A lower bound from overlapping impurity models for an acyclic C₁₃H₁₅ anion in the Hubbard model

The neutral parent is C₁₃H₁₅, with the SMILES [CH2]C(=C)C([CH2])=C(C([CH2])=C)C(=C)C=C. Its 13 carbons, numbered in that order, have one π orbital each, and the 12 bonds are 1–2–3, 4–5, 6–7–8, 10–11, 12–13, 2–4, 4–6, 6–10, 7–9 and 10–12. The Hamiltonian is H = −t Σ hᵢⱼ + U Σ nᵢ↑nᵢ↓, where hᵢⱼ = Σσ (c†ᵢσ cⱼσ + h.c.) hops along a bond. Here t = 1 and U = 2, so energies are in units of t.

We bound E₀, the lowest energy of this finite lattice model with 14 π electrons, by writing H as small impurity models plus free electrons.

Bounds are rounded outwards (lower ones down, upper ones up). Gaps and their percentages come from the printed numbers.

The Hückel levels are ±2.302, ±1.764, ±1.517, ±0.922, ±0.658 and 0 (three times), so 14 free electrons leave an open shell, with four in the three orbitals at 0. The best determinant found, which breaks spin symmetry with |n↑ − n↓| up to 0.69, gives −7.459 and a matrix-product state of bond dimension 320 gives E₀ ≤ −8.234. The difference, 0.775, serves as the correlation energy.

Let P be the spin-summed density matrix of free electrons at a temperature τ. For τ = 0.3, the best of seven tried for single atoms, the chemical potential is 0.15 and the occupations, each rounded from its full value, are over 1.99 (×2), 1.99, 1.94, 1.87, 1.24 (×3), 0.31, 0.14, 0.02, 0.01 and under 0.01. In P, atom i is tied to just one other orbital, its bath fᵢ ∝ Σ Pᵢⱼcⱼ over j ≠ i. Since 2n↑n↓ = (n − 1)² + (n − 1), we take from H, for each atom, the two-orbital piece (nᵢ − 1)² − vΣσ(c†ᵢσfᵢσ + h.c.) + a(nᵢ − 1) + b(Σσ f†ᵢσfᵢσ − 1), with fᵢ normalized. What remains has no interaction, and the lowest energies of all the parts add up to a lower bound, although the fᵢ overlap. A piece's lowest energy is taken over all electron numbers. Below, fᵢ is row i of 100P, rounded and without its smallest entries, for the first of the equivalent atoms; v, a and b are tuned; and the slack is the piece's mean in the symmetry-averaged trial state less its bound.

atoms | fᵢ ∝ | v | a | b | energy ≥ | slack
1, 3 | 63c₂ − 16c₅ − 11c₃ − 10c₆ + 4c₁₁ + 3c₈ + 3c₉ | 0.2 | −0.4 | 0.01 | −0.1580 | 0.115
2 | 63c₁ + 63c₃ + 38c₄ − 4c₇ − 4c₁₀ | 0.88 | −0.61 | −0.33 | −1.3419 | 0.076
4 | 70c₅ + 49c₆ + 38c₂ − 11c₁₁ − 10c₈ − 10c₉ − 6c₁₂ | 0.67 | −0.4 | −0.22 | −0.9358 | 0.053
5 | 70c₄ − 16c₁ − 16c₃ − 11c₁₀ − 10c₇ − 6c₆ + 5c₁₃ + 4c₁₁ + 3c₈ + 3c₉ | 0.24 | −0.38 | −0.06 | −0.2056 | 0.083
6 | 49c₄ + 47c₁₀ + 43c₇ − 13c₁₃ − 10c₁ − 10c₃ − 6c₅ − 6c₁₁ − 4c₈ − 4c₉ | 0.33 | −0.37 | −0.02 | −0.3469 | 0.135
7 | 62c₈ + 62c₉ + 43c₆ − 10c₅ − 9c₁₁ − 5c₁₂ − 4c₂ | 1.04 | −0.59 | −0.25 | −1.6561 | 0.079
8, 9 | 62c₇ − 10c₄ − 10c₉ − 9c₁₀ − 4c₆ + 4c₁₃ + 3c₁ + 3c₃ + 3c₅ + 3c₁₁ | 0.2 | −0.41 | 0.02 | −0.1600 | 0.116
10 | 67c₁₁ + 47c₆ + 45c₁₂ − 11c₅ − 9c₈ − 9c₉ − 4c₂ − 3c₁₃ | 0.6 | −0.29 | −0.15 | −0.8034 | 0.059
11 | 67c₁₀ − 22c₁₃ − 11c₄ − 9c₇ − 6c₆ + 4c₁ + 4c₃ + 4c₅ + 3c₈ + 3c₉ − 3c₁₂ | 0.21 | −0.37 | −0.11 | −0.1655 | 0.091
12 | 81c₁₃ + 45c₁₀ − 6c₄ − 5c₇ − 3c₁₁ | 0.51 | −0.2 | −0.13 | −0.6368 | 0.036
13 | 81c₁₂ − 22c₁₁ − 13c₆ + 5c₅ + 4c₈ + 4c₉ − 3c₁₀ | 0.32 | −0.35 | −0.21 | −0.3161 | 0.030

The 13 pieces add up to at least −7.0441. H's one-body matrix less theirs has eigenvalues e = −0.641, 0.011, 0.302, 0.465, 0.467, 0.471 (three times), 0.473, 0.520, 0.816, 1.135 and 1.640, and the remainder is Σ e(n − 1) over those orbitals, plus (U/2)(14 − 13) = 1. With 14 electrons Σ e(n − 1) is at least −3.510, so E₀ ≥ 1 − 3.51 − 7.0441 = −9.5541. The 13 pieces' slacks add up to 1.104, which is 84% of the 1.3201 between this and the upper bound.

With P unrounded, τ sets how far the baths reach. A piece can also be a bond with its baths (orthogonalized to it and each other), any one-body terms and tuned shares of U. Each bound is found and verified in about 0.6 s for atoms and 2.2 s for bonds, and gaps are shares of the correlation energy.

τ | neighbours' share of Σ Pᵢⱼ², i ≠ j | E₀ ≥ from 13 atoms | gap | E₀ ≥ from 12 bonds | gap
0.1 | 90% | −9.548 | 170% | −8.670 | 56%
0.2 | 92% | −9.543 | 169% | −8.670 | 56%
0.3 | 94% | −9.539 | 168% | −8.661 | 55%
0.5 | 97% | −9.584 | 174% | −8.655 | 54%
0.7 | 98% | −9.662 | 184% | −8.682 | 58%
1 | 99% | −9.763 | 197% | −8.718 | 62%
2 | 99.9% | −9.891 | 214% | −8.798 | 73%

At τ = 0.5, the 16 connected triples with their baths (up to six orbitals, 81 s) give E₀ ≥ −8.414, a gap of 23%. Without baths, the bounds and gaps are −12.330 (529%) for atoms, −10.753 (325%) for bonds, −9.684 (187%) for triples and −8.717 (62%) for connected sets of four. At best, −8.414 ≤ E₀ ≤ −8.234. At other U, the best of those temperatures give:

U | best determinant | E₀ ≤ | τ | E₀ ≥ from atoms | gap | τ | E₀ ≥ from bonds | gap
0.5 | −12.557 | −12.614 | 0.1 | −12.946 | 582% | 0.1 | −12.685 | 125%
1 | −10.808 | −11.032 | 0.1 | −11.680 | 289% | 0.1 | −11.206 | 78%
4 | −2.386 | −3.808 | 1 | −5.920 | 149% | 1 | −4.578 | 54%
8 | 4.003 | 2.495 | 2 | −0.230 | 181% | 2 | 1.343 | 76%